Deep tunnelling of CF₃ in 2-(trifluoromethyl)pyridine

The CF₃ group of 2-(trifluoromethyl)pyridine (SMILES FC(F)(F)c1ccccn1) turns about its C–C bond. In cm⁻¹, on 2π-periodic functions,

H = −0.385 d²/dφ² + V, V = 277(1 − cos 3φ)/2 − 9(1 − cos 6φ)/2.

V was fitted to MP2/def2-TZVP energies along a relaxed scan, and F = 0.385 comes from the reduced moment of inertia; the rounded numbers define H.

The ground state, of energy E₀, has period 2π/3. The lowest level whose state gains a phase exp(2πi/3) over that angle lies higher by δ. Bound δ without subtracting two energies. All claims are about this model, not about experiment.

Bounds on E₀, δ and the integrals M and R are rounded outwards (lower ones down, upper ones up), but the tabulated q± and ψ± to the nearest. Ratios, percentages and bounds on δ come from the printed numbers.

Put θ = 3φ, let ψ be the ground state, and write M = ∫ψ² dθ and R = ∫ψ⁻² dθ over one period. Write the other state as fψ, with f(θ + 2π) = exp(2πi/3)f(θ). Then δ = min 3.465∫ψ²|f′|²/∫ψ²|f|². Over any period f changes by √3|f|, so by Cauchy–Schwarz 3|f|² ≤ R∫ψ²|f′|², and δ ≥ 10.395/(MR). Since 4·9 < 277, V rises all the way from θ = 0 to π, and ψ falls. Now try f = 1 + (exp(2πi/3) − 1)t, with t(θ) = R⁻¹∫₀^θ ψ⁻². It has |f|² = 1 − 3t(1 − t), and ψ²t ≤ θ/R up to π, so ∫ψ²|f|² ≥ M − 3π²/R and δ ≤ 10.395/(MR − 3π²).

A rough E₀ is enough. With c = cos θ, exp(4.06c) has local energy 72.38433 − 124.4321c + 66.11567c² ≥ 13.83, which is Barta's lower bound. The state cos^16(θ/2) has ⟨c⟩ = 16/17 and energy 3.465·16²/124 + 277/34 − 9·33/(17·18) ≈ 7.154 + 8.147 − 0.971. So 13.83 ≤ E₀ ≤ 14.34.

Start at the barrier top with ψ = 1, ψ′ = 0, and follow ψ″ = qψ, q = (V − E₀)/3.465, into the well. By Sturm's comparison a larger q makes ψ larger. On 6 steps of 30°, use q₊ = (max V − 13.83)/3.465 or q₋ = (min V − 14.34)/3.465, with values of ψ± at each step's end:

θ | V | q₋ | q₊ | ψ₋ | ψ₊
180° to 150° | 277.0 to 256.2 | 69.80 | 75.95 | 39.7 | 47.9
150° to 120° | 256.2 to 201.0 | 53.87 | 69.95 | 1980 | 3900
120° to 90° | 201.0 to 129.5 | 33.24 | 54.02 | 46000 | 196000
90° to 60° | 129.5 to 62.5 | 13.90 | 33.38 | 411000 | 4580000
60° to 30° | 62.5 to 16.3 | 0.5672 | 14.05 | 1270000 | 4.13×10⁷
30° to 0° | 16.3 to 0.0 | −4.139 | 0.7144 | held | 1.30×10⁸

The first entries are cosh(8.355π/6) and cosh(8.715π/6). ψ₋ is held constant from the step on which it would turn down, since the true ψ keeps rising. Integrating exactly, M ≤ 2∫ψ₊² ≤ 8.53×10¹⁵ and R ≤ 2∫ψ₋⁻² ≤ 0.2394, which already proves δ ≥ 5.09×10⁻¹⁵ cm⁻¹. The table refines the steps, and its starred rows use 14.3215 ≤ E₀ ≤ 14.3217, from 15 plane waves and a Schur complement.

steps | M | R | δ | upper/lower | time
6 | [2.53×10¹², 8.53×10¹⁵] | [0.2294, 0.2394] | [5.09×10⁻¹⁵, 1.80×10⁻¹¹] | 3500 | 2 ms
20 | [5.64×10¹³, 6.63×10¹⁴] | [0.2295, 0.2308] | [6.79×10⁻¹⁴, 8.04×10⁻¹³] | 12 | 3 ms
100 | [1.48×10¹⁴, 2.61×10¹⁴] | [0.22966, 0.23002] | [1.73×10⁻¹³, 3.06×10⁻¹³] | 1.77 | 10 ms
500 | [1.80×10¹⁴, 2.16×10¹⁴] | [0.22970, 0.22996] | [2.09×10⁻¹³, 2.52×10⁻¹³] | 1.21 | 50 ms
2500 | [1.87×10¹⁴, 2.08×10¹⁴] | [0.22971, 0.22995] | [2.17×10⁻¹³, 2.42×10⁻¹³] | 1.12 | 200 ms
2500* | [1.877×10¹⁴, 1.914×10¹⁴] | [0.2299289, 0.2299341] | [2.361×10⁻¹³, 2.409×10⁻¹³] | 1.020 | 200 ms
20000* | [1.8927×10¹⁴, 1.8974×10¹⁴] | [0.22993111, 0.22993183] | [2.3826×10⁻¹³, 2.3887×10⁻¹³] | 1.0026 | 1.6 s

At 2500 steps the rough E₀ accounts for 83% of ln(upper/lower). In the end E₀ is known to 0.0002 cm⁻¹ and δ to 6.1×10⁻¹⁶, or 0.26% of itself; subtraction would need both levels to 18 digits (uncertified, it gives 2.3857×10⁻¹³). Half a tunnelling period of the CF₃ group in 2-(trifluoromethyl)pyridine is about 70 s. Mathieu's deep-well formula 20.79·√(2/π)·s^(3/4)·exp(−4√s), with s = 277/3.465 ≈ 79.9423 and the term −9(1 − cos 6φ)/2 ignored, gives 1.30×10⁻¹³, or 0.546 times the lower bound.

Gaps and ratios use the printed bounds unless stated. Intermediate decimals and uncertified values are each rounded from full precision. The final bounds are the row with 20000 steps, and the worked staircase is the first row.